Onsager's lower bound for Fm³⁺

The fermium ion Fm³⁺ has 97 electrons and a fixed nucleus, with H = Σᵢ(−½∇ᵢ² − 100/rᵢ) + W (continuum, nonrelativistic, atomic units), where W sums 1/rᵢⱼ over 4656 pairs. Bound its lowest energy E by replacing W with a one-electron potential.

Bounds are rounded outwards (lower ones down, upper ones up). Gaps and percentages come from the printed numbers.

The Hartree–Fock determinant [Rn] 5f¹¹ ⁴I° gives E ≤ −31281. Its repulsion, 11588, is a spherical Hartree energy of 12082 less X = 494 for exchange and self-interaction. Dropping W leaves hydrogenic shells with 2, 8, 18, 32 and 37 electrons, so E ≥ −100²(2/2 + 8/8 + 18/18 + 32/32 + 37/50) = −47400.

Smear each electron into a unit cloud ∝ exp(−|x − xᵢ|²/s²). By Newton's theorem two clouds repel by at most 1/rᵢⱼ, and the 97 clouds minus any screening charge σ have positive Coulomb energy, a square that we drop. If σ is a sum of Gaussians with charges q and radii a,

W ≥ Σᵢu(rᵢ) − D,  u(r) = Σq erf(r/√(a² + s²))/r − 1/(√(2π)s),  D = ΣΣqq′/√(π(a² + a′²)).

The electrons are now independent, so E is at least the sum of the 97 lowest levels of −½∇² − 100/r + u, less D. One Gaussian, with q = 74, a = 0.21 and s = 0.054, makes u = 74 erf(r/√0.047016)/r − 1/(0.054√(2π)) and D = 74²/(0.21√(2π)) ≤ 10402.90. Sturm counts bound the levels from below, per electron: 1s² −4623.12, 2s² −883.39, 2p⁶ −880.28, 3s² −228.27, 3p⁶ −222.53, 3d¹⁰ −210.38, 4s² −67.36, 4p⁶ −62.37, 4d¹⁰ −51.65, 5s² −35.97, 5p⁶ −33.98, 4f¹⁴ −33.78, 5d¹⁰ −30.08, 6s² −24.41, 5f¹⁴ −24.25, 6p³ −23.44, so E ≥ −22723.84 − 10402.90 ≥ −33127.

Mean radii run from 0.015 to 1.7, so let each electron take, at each r, the allowed s that makes u largest. Each row refits the parameters (the first four rows start from the later ones), and its gap is measured from −31281.

Gaussians in σ | total charge | allowed widths | E ≥ | gap | gap/X | seconds
1 | 74 | 0.054 | −33127 | 1846 | 3.74 | 0.6
6 | 97.08 | 0.042 | −32371 | 1090 | 2.21 | 0.8
5 | 97 | 0.025, 0.091 | −31975 | 694 | 1.40 | 0.9
6 | 96.9 | 0.019, 0.052, 0.16 | −31870 | 589 | 1.19 | 1
1 | 71.2 | all | −32797 | 1516 | 3.07 | 0.4
2 | 86.9 | all | −31923 | 642 | 1.30 | 0.5
3 | 94.2 | all | −31786 | 505 | 1.02 | 1
4 | 95.4 | all | −31765 | 484 | 0.980 | 2
5 | 96.4 | all | −31763 | 482 | 0.976 | 3
6 | 96.5 | all | −31762 | 481 | 0.974 | 3

Of the first row's gap, more Gaussians alone remove 41%, free widths alone 18%, and both 74%.

With the single width 0.042, (q, a) = (3.8, 0.045), (0.58, 0.074), (14.2, 0.086), (33.6, 0.22), (29.4, 0.58), (15.5, 1.3) gives D ≤ 11440.51 and, per electron, the lower bounds 1s² −4528.96, 2s² −819.87, 2p⁶ −808.66, 3s² −215.30, 3p⁶ −205.61, 3d¹⁰ −183.65, 4s² −62.63, 4p⁶ −57.51, 4d¹⁰ −46.85, 4f¹⁴ −30.99, 5s² −21.19, 5p⁶ −19.06, 5d¹⁰ −15.01, 6s² −11.40, 6p⁶ −10.83, 5f¹¹ −10.24, so E ≥ −20930.32 − 11440.51 ≥ −32371.

The last row's (q, a) = (1.5, 0.014), (4.7, 0.037), (13.5, 0.089), (30.7, 0.22), (23, 0.49), (23.1, 0.97) gives D ≤ 12010.57 (the unrounded sum of self-energies near 64.1, 238, 817, 1709, 431, 219 and cross terms near 201, 254, 236, 79.4, 40.3, 743, 730, 248, 126, 1971, 704, 361, 1483, 805, 552). At a few radii, with one term for each Gaussian and the smeared electron's self-energy last, adding the terms as rounded:

r | best s | u(r) | screened charge 100 − ru
0.01 | 0.011 | 86 + 134 + 169 + 157 + 53 + 27 − 36 = 590 | 94.1
0.03 | 0.016 | 48 + 111 + 162 + 156 + 53 + 27 − 25 = 532 | 84.0
0.1 | 0.035 | 15.0 + 46.7 + 116.2 + 145.7 + 52.1 + 26.8 − 11.4 = 391.1 | 60.9
0.3 | 0.082 | 5.0 + 15.7 + 45.0 + 95.1 + 46.5 + 26.0 − 4.9 = 228.4 | 31.5
1 | 0.29 | 1.50 + 4.70 + 13.50 + 30.70 + 22.70 + 19.35 − 1.38 = 91.07 | 8.9
3 | 1.2 | 0.50 + 1.57 + 4.50 + 10.23 + 7.66 + 7.65 − 0.33 = 31.78 | 4.7

Its lowest levels, beside those of the bare nucleus:

subshell | electrons | −100²/2n² | level ≥ | running sum
1s | 2 | −5000 | −4425.04 | −8850.08
2s | 2 | −1250 | −787.45 | −10424.98
2p | 6 | −1250 | −766.26 | −15022.54
3s | 2 | −556 | −206.66 | −15435.86
3p | 6 | −556 | −195.63 | −16609.64
3d | 10 | −556 | −174.46 | −18354.24
4s | 2 | −313 | −55.97 | −18466.18
4p | 6 | −313 | −50.61 | −18769.84
4d | 10 | −313 | −40.40 | −19173.84
4f | 14 | −313 | −26.03 | −19538.26
5s | 2 | −200 | −13.51 | −19565.28
5p | 6 | −200 | −11.28 | −19632.96
5d | 10 | −200 | −7.24 | −19705.36
6s | 2 | −139 | −2.96 | −19711.28
5f | 14 | −200 | −2.33 | −19743.90
6p | 3 | −139 | −2.31 | −19750.83

So E ≥ −19750.83 − 12010.57 ≥ −31762, and the gap of 481 is 1.5% of the upper bound's size and 4.2% of the repulsion. Compared with the determinant, the lowest filling has 3 more in 5f, with 3 fewer in 6p. Deleting each Gaussian in turn, without refitting, costs 71, 336, 1326, 2749, 654 and 272.

Evaluating each step in the determinant splits the gap (uncertified):

source | first row | last row
smearing | 706 | 208
square: clouds about their spherical mean | 414 | 267
square: that mean minus σ | 602 | 2
the rest: orbital relaxation, mesh and rounding | 124 | 4

The hole energy, u minus the potential of σ, stands in for exchange. Per electron:

orbital | ⟨r⟩ | s there | exchange | hole energy | ratio
1s | 0.015 | 0.012 | −35.3 | −53.7 | 1.5
2s | 0.063 | 0.025 | −14.9 | −25.8 | 1.7
2p | 0.053 | 0.023 | −14.8 | −28.6 | 1.9
3s | 0.16 | 0.049 | −7.79 | −14.0 | 1.8
3p | 0.15 | 0.047 | −7.66 | −14.8 | 1.9
3d | 0.13 | 0.042 | −7.53 | −15.7 | 2.1
4s | 0.33 | 0.090 | −4.26 | −7.75 | 1.8
4p | 0.33 | 0.090 | −4.10 | −7.89 | 1.9
4d | 0.32 | 0.087 | −3.84 | −7.96 | 2.1
4f | 0.30 | 0.082 | −3.45 | −7.95 | 2.3
5s | 0.66 | 0.19 | −2.06 | −3.89 | 1.9
5p | 0.68 | 0.19 | −1.92 | −3.79 | 2.0
5d | 0.75 | 0.21 | −1.60 | −3.48 | 2.2
5f | 0.97 | 0.28 | −1.09 | −2.66 | 2.4
6s | 1.5 | 0.47 | −0.688 | −1.51 | 2.2
6p | 1.7 | 0.56 | −0.545 | −1.33 | 2.4

Summed over the determinant's electrons, hole energies overshoot exchange by 37, 105, 137, 134, 51 and 6.4 in shells n = 1, 2, 3, 4, 5 and 6. The gap is 244 times the 5f orbital's binding energy, 1.97, far too coarse for ionization energies.